The transverse-field Ising model on a polyhedron of 8 triangles and 1 quadrilateral, at Γ = 1

With Pauli matrices on 7 sites, H = C − Γ Σ Xᵢ and C = Σ J ZᵢZⱼ over 14 bonds:
J = 1 on 1–4, 1–6, 2–3, 2–4, 2–6, 3–4, 3–5, 3–6, 4–5, 4–7, 5–6, 6–7
J = −1 on 1–2, 5–7
Bound the lowest energy E₀.

Bounds are rounded outwards (lower ones down, upper ones up), and the values g(b) are rounded down before they are summed. Errors come from the printed bounds.

C is least, −10, in 4 configurations, such as {4,6} down, which frustrates 2–3, 3–5. So −10 − 7×1 = −17 ≤ E₀ ≤ −10. Give each site half of its bonds' energy, of size at most ½Σ|J|. Xᵢ anticommutes with that, so E₀ ≥ −2×√(1² + 1.5²) − 3×√(1² + 2²) − 2×√(1² + 2.5²) ≥ −15.699. That ignores frustration. Sharing out only 0.5C, and bounding the rest by C's minimum, E₀ ≥ −0.5×10 − 2×√(1² + 0.75²) − 3×√(1² + 1²) − 2×√(1² + 1.25²) ≥ −14.945.

No off-diagonal element is positive, so E₀ ≥ min Hψ/ψ over configurations, for any ψ > 0 (Barta). Take ψ = r^(C/2) with r = 0.7. If flipping site i raises C by 2bᵢ, then Hψ/ψ = Σ g(bᵢ) with g(b) = −b/2 − 0.7ᵇ, which is at least −2.669 at b = 5, −2.241 at 4, −1.843 at 3, −1.49 at 2, −1.2 at 1, −1 at 0, −0.929 at −1, −1.041 at −2, −1.416 at −3, −2.165 at −4, −3.45 at −5. The worst configuration at each value of C:
C | configurations | down spins of the worst | Hψ/ψ
−10 | 4 | {4,6} | 2g(5) + 2g(3) + 2g(2) + g(0) ≥ −13.004
−6 | 4 | {2,4,6} | 3g(3) + 2g(2) + g(1) + g(−2) ≥ −10.75
−4 | 16 | {1,2,3,5} | 3g(3) + g(2) + 2g(0) + g(−3) ≥ −10.435
−2 | 22 | {2,3,4,6} | g(4) + g(3) + 3g(1) + g(−2) + g(−4) ≥ −10.89
0 | 36 | {4} | g(5) + 2g(1) + 2g(0) + g(−2) + g(−5) ≥ −11.56
2 | 26 | {3} | g(4) + 2g(0) + 2g(−1) + 2g(−3) ≥ −8.931
4 | 8 | {1,5} | g(2) + g(1) + 2g(−1) + g(−2) + g(−3) + g(−4) ≥ −9.17
6 | 6 | {2…6} | 2g(1) + 2g(−1) + 3g(−4) ≥ −10.753
8 | 4 | {1} | g(1) + g(−1) + g(−2) + 2g(−3) + 2g(−4) ≥ −10.332
10 | 2 | {} | 2g(−1) + 2g(−2) + g(−4) + 2g(−5) ≥ −13.005
So Barta's bound is E₀ ≥ −13.005.

The eigenvector certifies −11.98301 ≤ E₀ ≤ −11.98300. It has mean X ≈ 0.43, and weight ≈ 0.84 on the 4 minima of C. Optimized Barta and Rayleigh bounds, with sizes counted after symmetry, and errors from that upper end relative to the 1.983 that it gains below −10:
  log ψ ∝ C (1 parameter): −13.003 (51%) and −11.803 (9.1%)
  a weight per bond (5 parameters): −12.275 (15%) and −11.881 (5.1%)
  + ZᵢZⱼ at distance 2 (10 parameters): −12.106 (6.2%) and −11.946 (1.9%)
  + any function of each bᵢ (18 parameters): −12.002 (0.96%) and −11.9794 (0.18%)
Minimizing ⟨H⟩ subject only to ⟨O†O⟩ ≥ 0 needs no enumeration. It gives −12.267 (14%; 34 moments) with O spanned by 1 and single Paulis, −12.261 (14%; 68 moments) with bond ZZ too and −11.9918 (0.44%; 339 moments, 0.2 s) with all bond strings.

The two simple lower bounds at other fields, each retuned, with wC shared out among the sites and the rest bounded by C's minimum:
Γ | w | anticommutation ≥ | r | Barta ≥ | E₀ ≤
0.25 | 0.15 | −11.25 | 0.52 | −10.48 | −10.31
3 | 1 | −25.34 | 0.8556 | −23.91 | −22.31
10 | 1 | −71.44 | 0.9516 | −70.96 | −70.35